Weighted clusters for the spin-1/2 Heisenberg model on a 1/10-depleted square lattice, J = (1, 0.2, −0.3, 1)

Spins 1/2 sit on an infinite square lattice with 1/10 of its sites removed. Its 2D cell has nine sites (A, B1 to B4, C1 to C4), and C3(−1,0) is C3 shifted by (−1,0) cells. Each cell's 16 bonds form four symmetry classes:
class 1, J₁ = 1: A–B1, A–B2, A–B3, A–B4 (making four-arm stars)
class 2, J₂ = 0.2: B1–C3(−1,0), B2–C2, B3–C4, B4–C1 (making dimers)
class 3, J₃ = −0.3: B1–C1, B2–C3(−1,0), B3–C2, B4–C4 (making dimers)
class 4, J₄ = 1: B1–C4(−1,0), B2–C1(0,1), B3–C3, B4–C2(0,−1) (making dimers)
H = Σ J Sᵢ·Sⱼ counts each bond once, with ħ = 1. Bound the ground-state energy per site, e.

Bounds are rounded outwards (lower ones down, upper ones up). Unless stated otherwise, gaps and percentages come from the printed numbers.

Let c₁, c₂, c₃, c₄ be the means of ⟨S·S⟩ over each class. Then e = (4/9)c₁ + (4/45)c₂ − (2/15)c₃ + (4/9)c₄. Adding angular momenta shows −c₃ ≥ −1/4 on a bond, c₁ + c₄ ≥ −1 on a two-arm star (B1, A, C4(−1,0)) and c₁ + c₂ + c₄ ≥ −5/4 on a three-arm star (B1, A, C3(−1,0), C4(−1,0)). Multiplying by 2/15, 16/45 and 4/45 and summing gives e ≥ −0.5000.

Any state bounds e from above. These repeat a unit along the given cell vectors, perhaps with commuting or disjoint gates on top, so that interval arithmetic can evaluate them on the infinite lattice.
optimized unit | repeated by | e ≤
18 unentangled spins | (1,1) (1,−1) | −0.2333
18 spins with 32 commuting gates exp(−iθSᶻSᶻ), one a bond, in local axes | (1,1) (1,−1) | −0.3909
two 9-site clusters | (1,1) (1,−1) | −0.4132
two 9-site clusters joined by four 4-site gates | (1,1) (1,−1) | −0.4151

For Anderson's cluster bound, spread one cell's total couplings, 4 for c₁, 0.8 for c₂, −1.2 for c₃ and 4 for c₄, over the matching terms in a cluster, to make an operator W. Averaged over its symmetry copies, ⟨W⟩ = 9e in the ground state, so e ≥ λ/9 for its lowest eigenvalue λ. The weights can be tuned, and other terms added with weights that cancel over equivalent places, since neither changes that average. These are six of 47 clusters tried with tuned weights, each the best trade-off of bound and simplicity in its size range, except IV, picked as a weaker contrast:
I, C1 with its three neighbours and three further sites: C1, B1, B2(0,−1), B4, A, C2(0,−1), C4(−1,0)
II, a square with five of its seven neighbours: A, B1, C1, B4, B2(0,−1), C2(0,−1), B3, C4, C4(−1,0)
III, a square with its seven neighbours: A, B1, C1, B4, B2(0,−1), C2(0,−1), B2, C3(−1,0), B3, C4, C4(−1,0)
IV, A with its four neighbours and six further sites: A, B1, B2, B3, B4, C1, C2, C3(−1,0), C4, C1(0,1), C2(0,−1)
V, A with its four neighbours and eight further sites: A, B1, B2, B3, B4, C1, C2, C4, C3(−1,0), C3, C1(0,1), C2(0,−1), C4(−1,0)
VI, A with its four neighbours and nine further sites: A, B1, B2, B3, B4, C1, C2, C3(−1,0), C4, C1(0,1), C2(0,−1), C3, C4(−1,0), B1(1,0)

The table has certified lower bounds on e, with the number of free weights in brackets. The gap is from a row's best bound to the best trial state's energy, relative to that energy's magnitude, 0.4151.
cluster | sites | bonds by class | equal weights | tuned weights | added pair terms | added four-site terms | gap | seconds
I | 7 | 2+2+1+3 | −0.4666 | −0.4403 (4) | −0.4403 (5) | none free | 6.1% | <0.1
II | 9 | 3+3+2+3 | −0.4855 | −0.4388 (7) | −0.4302 (12) | −0.4293 (27) | 3.4% | 0.2
III | 11 | 4+4+3+3 | −0.4813 | −0.4356 (10) | −0.4280 (27) | not run | 3.1% | 0.5
IV | 11 | 4+4+4+2 | −0.4852 | −0.4395 (3) | −0.4344 (10) | −0.4305 (108) | 3.7% | 3
V | 13 | 4+4+4+4 | −0.4230 | none free | none free | not run | 1.9% | 0.3
VI | 14 | 4+5+4+5 | −0.4337 | −0.4223 (14) | −0.4213 (59) | not run | 1.5% | 8
On VI, tuned weights close 61% of the gap from −0.4337 and added pair terms 5.4%. The 9 sites of II beat the 11 of IV by 0.0012.

Number the sites of VI from 1 to 14. Each row's terms share its weight evenly.
for | terms | equal weight | mean in a ground state of that W | tuned weight
c₁ | 1–2 | 1 | −0.326 | 0.97
c₁ | 1–3 | 1 | −0.257 | 0.98
c₁ | 1–4 | 1 | −0.327 | 1
c₁ | 1–5 | 1 | −0.286 | 1.05
c₂ | 2–8 | 0.16 | −0.162 | 0.14
c₂ | 3–7 | 0.16 | 0.033 | 0.2
c₂ | 4–9 | 0.16 | −0.058 | 0.21
c₂ | 5–6 | 0.16 | 0.084 | 0.22
c₂ | 12–14 | 0.16 | −0.071 | 0.03
c₃ | 2–6 | −0.3 | 0.193 | −0.28
c₃ | 3–8 | −0.3 | 0.047 | −0.23
c₃ | 4–7 | −0.3 | 0.173 | −0.3
c₃ | 5–9 | −0.3 | 0.040 | −0.39
c₄ | 2–13 | 0.8 | −0.572 | 0.96
c₄ | 3–10 | 0.8 | −0.649 | 0.94
c₄ | 4–12 | 0.8 | −0.580 | 0.99
c₄ | 5–11 | 0.8 | −0.638 | 1.06
c₄ | 9–14 | 0.8 | −0.740 | 0.05
Equal weights let c₄ be −0.740 on 9–14 but −0.572 on the equivalent 2–13. Tuning gives these two terms the weights 0.050 and 0.96, and both means become −0.628 in a mixture of the tuned W's lowest states. For total Sᶻ = 0, 1, 2, 3, 4, W's lowest levels are −3.8004, −3.8003, −3.7699, −3.6870, −2.7711, and no other sector goes below the least of them. With these rounded weights, interval Cholesky factorization proves W ≥ −3.8005, so e ≥ −0.4223.

That optimum still tells apart operators that the lattice makes equivalent. Added terms equalize the sets (a) and (b) in turn, each the best of up to four tried, using four of the 45 further free weights.
set | added terms | mean just before its turn | weight
(a) | S·S on 6–8 | −0.398 | −0.021
(a) | S·S on 6–9 | −0.194 | 0.015
(a) | S·S on 7–8 | −0.390 | −0.019
(a) | S·S on 7–9 | −0.159 | 0.025
(b) | S·S on 6–7 | 0.243 | 0.008
(b) | S·S on 8–9 | 0.123 | −0.008
The 18 earlier weights are now 0.994, 0.973, 0.969, 1.064, 0.221, 0.209, 0.135, 0.202, 0.033, −0.262, −0.241, −0.283, −0.414, 0.96, 0.941, 0.956, 1.059, 0.084. With this rounding, W ≥ −3.7935, so e ≥ −0.4215, a gain of 0.0008. With unrounded weights, the two steps bring 88% and 12% of the gain. The table's −0.4213 comes from a separate certificate, with all 59 free weights tuned to seven decimals.

The best lower bound is the table's entry for VI with added pair terms, whose certificate isn't printed. So −0.4213 ≤ e ≤ −0.4151, which is 0.1818 to 0.1880 below the unentangled state's −0.2333. Diagonalizing 18 sites with periods (1,1) (1,−1) gives an uncertified −0.4188.
uncertified mean | optimum of cluster VI | best trial state | difference × coefficient in e
c₁ | −0.2827 | −0.2860 | −0.0015
c₂ | −0.0225 | −0.0227 | −0.00002
c₃ | 0.1063 | 0.0246 | 0.0109
c₄ | −0.6288 | −0.6362 | −0.0033
The last column adds up to 0.0061, which differs from cluster VI's gap of 0.0062 owing to rounding.

Reusing cluster V, without added terms, at other values of J₂ gives these bounds, beside its uncertified means:
J₂ | e ≥ | c₁ | c₂ | c₃ | c₄
−0.4 | −0.4567 | −0.30 | 0.18 | 0.17 | −0.60
−0.2 | −0.4417 | −0.30 | 0.16 | 0.17 | −0.62
0 | −0.4290 | −0.29 | 0.13 | 0.15 | −0.63
0.4 | −0.4347 | −0.27 | −0.16 | 0.11 | −0.61
0.6 | −0.4543 | −0.26 | −0.28 | 0.05 | −0.58
1 | −0.5207 | −0.26 | −0.47 | −0.07 | −0.46
Used as a trial state at another J₂, the original ground state has energy e + ((4/9)c₂)(J₂ − 0.2), which can't be below that row's bound. Since e ≤ −0.4151, J₂ = 0.4 gives c₂ ≥ (−0.4347 + 0.4151)/(4/45) ≥ −0.221 and J₂ = −0.2 gives c₂ ≤ (−0.4417 + 0.4151)/(−8/45) ≤ 0.150.